Thermal correlation of the spin-½ XY ferromagnet in a field on the chain of linked squares at T = 5

The infinite chain of linked squares has sites A, B, C and D in each cell (x). The bonds are A–B, A–C, A–D(−1), B–D, C–D and their translates, where a bare letter means cell 0. Each site has Pauli matrices X, Y, Z, and H is the sum of −XᵢXⱼ − YᵢYⱼ over bonds and −3 Zᵢ over sites. Bound ⟨X₁X₂⟩, where spin 1 is on A and spin 2 is on B, in any equilibrium state at temperature T = 5 that has all of H's symmetries.

Bounds are rounded outwards (lower ones down, upper ones up), unless marked "about". Gaps come from the printed numbers.

In equilibrium no local operator a can lower the free energy, which gives the energy–entropy balance ⟨a†[H,a]⟩/T ≥ ⟨a†a⟩ ln(⟨a†a⟩/⟨aa†⟩). The right side is convex, and so at least its tangent (1 + t)⟨a†a⟩ − c⟨aa†⟩ whenever c ≥ eᵗ.

Number the nearby sites 3 = C, 4 = D(−1), 5 = D. Then [H, X₁] = 2iZ₁Y₂ + 2iZ₁Y₃ + 2iZ₁Y₄ − 6iY₁ and [H, Z₁] = 2iY₁X₂ − 2iX₁Y₂ + 2iY₁X₃ − 2iX₁Y₃ + 2iY₁X₄ − 2iX₁Y₄, and so on. Symmetry, with complex conjugation, reduces the averages needed below to m₁ = ⟨X₁X₂⟩, m₂ = ⟨Z₁Z₂⟩, m₃ = ⟨X₁X₄⟩, m₄ = ⟨X₁X₅⟩, m₅ = ⟨X₂X₃⟩ and m₆ = ⟨X₂X₄⟩. Each inequality is scaled to whole numbers.

For a lower bound:
a = Z₂ has ⟨a†a⟩ = 1, ⟨aa†⟩ = 1 and ⟨a†[H,a]⟩ = 8m₁, and with t = 0, c = 1 gives m₁ ≥ 0.
So m₁ ≥ 0.

For an upper bound:
a = X₂ + X₁Z₂ + iY₁ + iZ₁Y₂ has ⟨a†a⟩ = 4 − 4m₂, ⟨aa†⟩ = 4 + 4m₂ and ⟨a†[H,a]⟩ = −16m₁ + 8m₃, and with t = 1/8, c = 17/15 gives 1 − 96m₁ + 271m₂ + 48m₃ ≥ 0.
a = Z₂ + iX₁Y₂ − iY₁X₂ − Z₁ has ⟨a†a⟩ = 4 + 8m₁ − 4m₂, ⟨aa†⟩ = 4 − 8m₁ − 4m₂ and ⟨a†[H,a]⟩ = 16 + 48m₁ − 16m₂ + 8m₃ + 8m₄ + 8m₅ + 8m₆, and with t = 3/2, c = 9/2 gives 7 − 29m₁ − 7m₂ + m₃ + m₄ + m₅ + m₆ ≥ 0.
Added with weights 1, 37, these make 260 − 1169m₁ + 12m₂ + 85m₃ + 37m₄ + 37m₅ + 37m₆ ≥ 0. As no m exceeds 1 in size, m₁ ≤ 468/1169, about 0.400.

Imposing this for every a on k connected sites, at 12 equally spaced t up to ±1.375, with stationarity and positive density matrices on k + 1 sites, is a semidefinite program. Gaps are relative to a 14-site cluster's uncertified 0.15.
k | shapes of k sites | unknown averages | m₁ ≥ | m₁ ≤ | gap | time
1 | 2 | 6 | −0.003 | 0.901 | 603% | 0.1 s
2 | 2 | 22 | 0.070 | 0.250 | 120% | 0.2 s
3 | 3 | 91 | 0.109 | 0.190 | 54% | 4 s

At k = 3, the range is [−0.708, 0.708] without the balance inequalities, [0.071, 0.297] with only the negative t, [0.086, 0.199] with only the positive t, and [0.103, 0.194] with four t up to ±1.125. Leaving out stationarity changes neither end by as much as 0.001. At other temperatures, with the t spaced to suit, it is [0.045, 0.053] at T = 20, [0.079, 0.105] at T = 10, [0.095, 0.254] at T = 5/2 and [0.040, 0.217] at T = 5/4.